Magnetization curves of an Ising model on the trillium lattice, with J₁, J₂, J₃ and J₄

The infinite trillium lattice has sites (2,1,−1), (0,0,0), (−1,2,1), (1,−1,2), repeated with periods (4,0,0), (0,4,0) and (0,0,4), with metric R² = x² + y² + z². Each site has a spin σ = ±1, and H = Σ J σᵢσⱼ, counting each pair once, with couplings labelled by symmetry class.

class | R² | example | pairs per site
1 | 6 | (2,1,−1) to (0,0,0) | 3
2 | 14 | (0,0,0) to (3,2,1) | 6
3 | 16 | (0,0,0) to (4,0,0) | 3
4 | 22 | (0,0,0) to (−3,3,2) | 3

Bound the least energy per site E₀ at each magnetization M from 0 to 1, for (J₁, J₂, J₃, J₄) = (12, 9, −11, 10), (6, 2, −2, 1), (10, −5, −3, 1) and (5, 1, 1, 1).

With spatial averages M = ⟨σ⟩ and C = ⟨σᵢσⱼ⟩, the energy per site is E = 3J₁C₁ + 6J₂C₂ + 3J₃C₃ + 3J₄C₄. An inequality that holds in every state of a small cluster can be averaged over all the cluster's symmetry images. That makes it a linear constraint on these moments in any configuration, periodic or not. Below, a, b, c, … are the values on a cluster's sites, in order, and brackets give the classes of their pairs. Coexisting domains of two structures attain the chord between their points (M, E). Kanamori's method proves a chord to be E₀ by writing E minus the chord as a sum of nonnegative terms.

For (12, 9, −11, 10), E = 36C₁ + 54C₂ − 33C₃ + 30C₄. A search of periodic cells suggests these structures, with moments (M, C₁, C₂, C₃, C₄):
I: σ = −1 only where x ≡ 1 mod 2 (4-site cell); (0, −1/3, −1/3, 1, −1/3); E = −73
II: σ = −1 only where z ≡ 0, 1 mod 5 (20-site cell); (1/5, −1/15, −1/3, 11/15, −3/5); E = −313/5
III: σ = −1 only where x ≡ 3 mod 4 (4-site cell); (1/2, 0, 0, 1, 0); E = −33
IV: σ = +1 everywhere; (1, 1, 1, 1, 1); E = 87

On the triangle a (0,0,0), b (4,0,0), c (3,2,1) [bc in class 1; ac in 2; ab in 3], ⟨(a−b+c)²⟩ = 3 − 2C₁ + 2C₂ − 2C₃ ≥ 1, as the sum is odd, so L₁ = 1 − C₁ + C₂ − C₃ ≥ 0.
On the triangle a (1,3,−2), b (0,0,0), c (4,0,0) [ab in 2; bc in 3; ac in 4], (a−b+c)² ≥ 1 gives L₂ = 1 − C₂ − C₃ + C₄ ≥ 0.
On (1,−1,−2), (0,0,0), (3,2,1) [ab in 1; bc in 2; ac in 4], (a+b+c)² ≥ 1 gives L₃ = 1 + C₁ + C₂ + C₄ ≥ 0.
On the tetrahedron a (0,0,0), b (3,2,1), c (1,3,2), d (2,1,3) [bc, bd, cd in 1; ab, ac, ad in 2], ⟨(a+b+c+d−1)²⟩ = 5 − 8M + 6C₁ + 6C₂ ≥ 1, so L₄ = 2 − 4M + 3C₁ + 3C₂ ≥ 0.
Chord I–II is exact, as E − (52M − 73) = 17L₁ + 16L₂ + 14L₃ + 13L₄ ≥ 0.
On (0,0,0), (−3,3,2) [in class 4], L₅ = ⟨(1−a)(1−b)⟩ = 1 − 2M + C₄ ≥ 0.
Chord II–III is exact, as E − ((296/3)M − 247/3) = 17L₁ + 16L₂ + (53/3)L₄ + 14L₅ ≥ 0.
On (0,0,0), (3,2,1) [in class 2], L₆ = ⟨(1−a)(1−b)⟩ = 1 − 2M + C₂ ≥ 0.
On (2,1,−1), (0,0,0) [in class 1], L₇ = ⟨(1−a)(1−b)⟩ = 1 − 2M + C₁ ≥ 0.
Chord III–IV is exact, as E − (240M − 153) = 30L₅ + 54L₆ + 36L₇ + 33(1 − C₃) ≥ 0.

So in a field, with energy E − hM, M = 0 for 0 < h < 52, M = 1/5 for 52 < h < 296/3, M = 1/2 for 296/3 < h < 240 and M = 1 for h > 240. A linear program at fixed M also bounds E₀, starting from the range that the one-site moment leaves each term alone (Fréchet's inequalities). The table gives its bound at the M of I, II and III as larger clusters are admitted, and the worst gap there, relative to the 73 by which I beats a random arrangement with the same M, which has E = 0.

M | 0 | 1/5 | 1/2 | gap
each term alone (Fréchet) | −153 | −105 | −33 | 110%
plus L on ≤ 3 sites | −93 | −81 | −33 | 27%
plus L on ≤ 4 sites | −73 | −313/5 | −33 | 0

For (6, 2, −2, 1), E = 18C₁ + 12C₂ − 6C₃ + 3C₄. The candidates are:
I: M = 0, E = −17
III: M = 1/2, E = −6
IV: M = 1, E = 27

On the sites of L₁, (b+c−a)² ≥ 1 gives L₈ = 1 + C₁ − C₂ − C₃ ≥ 0.
Chord I–III is exact, as E − (22M − 17) = 3L₂ + (11/2)L₄ + (3/2)L₈ + (3/2)(1 − C₃) ≥ 0.
Chord III–IV is exact, as E − (66M − 39) = 3L₅ + 18L₆ + 12L₇ + 6L₈ ≥ 0.
So M = 0 for 0 < h < 22, M = 1/2 for 22 < h < 66 and M = 1 for h > 66. At M = 0 the linear program's bound, with Fréchet's inequalities always kept, drops from −17 to −33 without L₄ and −19 without L₈. No other single L matters there.

For (10, −5, −3, 1), E = 30C₁ − 30C₂ − 9C₃ + 3C₄. The candidates are:
V: σ = −1 only where 2x + y + z ≡ 0, 1, 3 mod 8 (8-site cell); (0, −1/3, 1/3, −1/3, −1/3); E = −18
VI: σ = −1 only where z ≡ 0 mod 3 (12-site cell); (1/3, −1/3, 1/9, 5/9, 5/9); E = −50/3
IV: M = 1, E = −6

On (−2,1,−1), (0,0,0), (−1,2,1) [all pairs in class 1], (a+b+c)² ≥ 1 gives L₉ = 1 + 3C₁ ≥ 0.
On the sites of L₄, ⟨(b+c+d−a−1)²⟩ = 5 − 4M + 6C₁ − 6C₂ ≥ 1, so L₁₀ = 2 − 2M + 3C₁ − 3C₂ ≥ 0.
On a (0,0,0), b (4,0,0), c (3,2,1), d (1,−1,2), e (1,3,2) [ad, bc, ce in 1; ac, ae, bd, cd in 2; ab, de in 3; be in 4], ⟨(b+c+e−a−d)²⟩ = 5 + 6C₁ − 8C₂ − 4C₃ + 2C₄ ≥ 1, so L₁₁ = 2 + 3C₁ − 4C₂ − 2C₃ + C₄ ≥ 0.
On a (2,1,−1), b (0,0,0), c (4,0,0), d (1,3,2), e (2,1,3) [ab, ac, de in 1; ad, bd, be, ce in 2; ae, bc in 3; cd in 4], ⟨(a+b+c−d−e)²⟩ = 5 + 6C₁ − 8C₂ − 2C₄ ≥ 1, so L₁₂ = 2 + 3C₁ − 4C₂ − C₄ ≥ 0.
Chord V–VI is exact, as E − (4M − 18) = 2L₉ + 2L₁₀ + (9/2)L₁₁ + (3/2)L₁₂ ≥ 0.
Chord VI–IV is exact, as E − (16M − 22) = 6L₇ + 2L₁₀ + (9/2)L₁₁ + (3/2)L₁₂ ≥ 0.
So M = 0 for 0 < h < 4, M = 1/3 for 4 < h < 16 and M = 1 for h > 16. At M = 0 the linear program's bound drops from −18 to −20 without L₉, −19 without L₁₀, −24 without L₁₁ and −20 without L₁₂. No other single L matters there.

For (5, 1, 1, 1), E = 15C₁ + 6C₂ + 3C₃ + 3C₄. The candidates are:
I: M = 0, E = −5
VII: σ = −1 only at (2,1,−1), (0,0,0), (3,−2,1), (1,3,2), (−2,1,3), (2,1,3), with periods (4,4,4), (4,−4,4), (−4,4,4) (16-site cell); (1/4, −1/4, 1/4, 0, −1/4); E = −3
III: M = 1/2, E = 3
VIII: σ = −1 only where x + y + 2z ≡ 0 mod 6 (12-site cell); (2/3, 1/3, 4/9, 1/3, 1/3); E = 29/3
IX: σ = −1 only where x + y − z ≡ 2 mod 8 (8-site cell); (3/4, 1/2, 1/2, 1/2, 1/2); E = 27/2
IV: M = 1, E = 27

On a (1,−1,−2), b (−2,1,−1), c (2,1,−1), d (0,0,0), e (−1,−2,1), f (−1,2,1), g (1,−1,2) [ac, ad, bd, bf, cd, de, df, dg, eg in 1; ab, ae, be, cf, cg, fg in 2; ag, bc, ef in 3; af, bg, ce in 4], ⟨(a+b+c+2d+e+f+g−1)²⟩ = 11 − 16M + 30C₁ + 12C₂ + 6C₃ + 6C₄ ≥ 1, so L₁₃ = 5 − 8M + 15C₁ + 6C₂ + 3C₃ + 3C₄ ≥ 0.
Chord I–VII is exact, as E − (8M − 5) = L₁₃ ≥ 0.
On the sites of L₁₃, ⟨(a+b+c+2d+e+f+g−3)²⟩ = 19 − 48M + 30C₁ + 12C₂ + 6C₃ + 6C₄ ≥ 1, so L₁₄ = 3 − 8M + 5C₁ + 2C₂ + C₃ + C₄ ≥ 0.
Chord VII–III is exact, as E − (24M − 9) = 3L₁₄ ≥ 0.
On the sites of L₁₃, ⟨(a+b+c+d+e+f+g−4)²⟩ = 23 − 56M + 18C₁ + 12C₂ + 6C₃ + 6C₄ ≥ 1, so L₁₅ = 11 − 28M + 9C₁ + 6C₂ + 3C₃ + 3C₄ ≥ 0.
Chord III–VIII is exact, as E − (40M − 17) = 6L₇ + L₁₅ ≥ 0.
On (0,0,0), (4,0,0) [in class 3], L₁₆ = ⟨(1−a)(1−b)⟩ = 1 − 2M + C₃ ≥ 0.
On a (1,−1,−2), b (1,3,−2), c (−2,1,−1), d (2,1,−1), e (0,0,0), f (4,0,0), g (0,4,0), k (−1,2,1), l (3,2,1), m (1,−1,2), o (1,3,2), p (2,1,3), add these lines, whose means follow the arrows:
  −6(a + b + c + f + m) − 7(g + p) − 11(d + e + k + l) − 12o → −100M
  2(de + dl + ek + go + ko + lo + op) + ad + ae + bd + bg + ce + ck + df + em + fl + gk + lp + mp → 26C₁
  2(dk + do + el + eo) + ac + af + bc + be + bk + bl + cg + dg + dm + ep + fm + fp + gl + km + kp + lm → 24C₂
  2kl + ab + am + bo + cd + dp + ef + eg + mo → 10C₃
  2gp + ak + al + co + fo → 6C₄
  cl + fk − (ag + ap) → 0, in a further class 5, with R² = 30
Over 2¹² states the least sum is −42, so L₁₇ = 21 − 50M + 13C₁ + 12C₂ + 5C₃ + 3C₄ ≥ 0.
Chord VIII–IX is exact, as E − (46M − 21) = (3/2)L₅ + (17/2)L₇ + (1/2)L₁₆ + (1/2)L₁₇ ≥ 0.
Chord IX–IV is exact, as E − (54M − 27) = 3L₅ + 6L₆ + 15L₇ + 3L₁₆ ≥ 0.
So M = 0 for 0 < h < 8, M = 1/4 for 8 < h < 24, M = 1/2 for 24 < h < 40, M = 2/3 for 40 < h < 46, M = 3/4 for 46 < h < 54 and M = 1 for h > 54. At M = 0 the linear program's bound drops from −5 to −9 without L₁₃. No other single L matters there.

The searches whose results were kept took 0.5 s, with candidate clusters and inequalities already listed.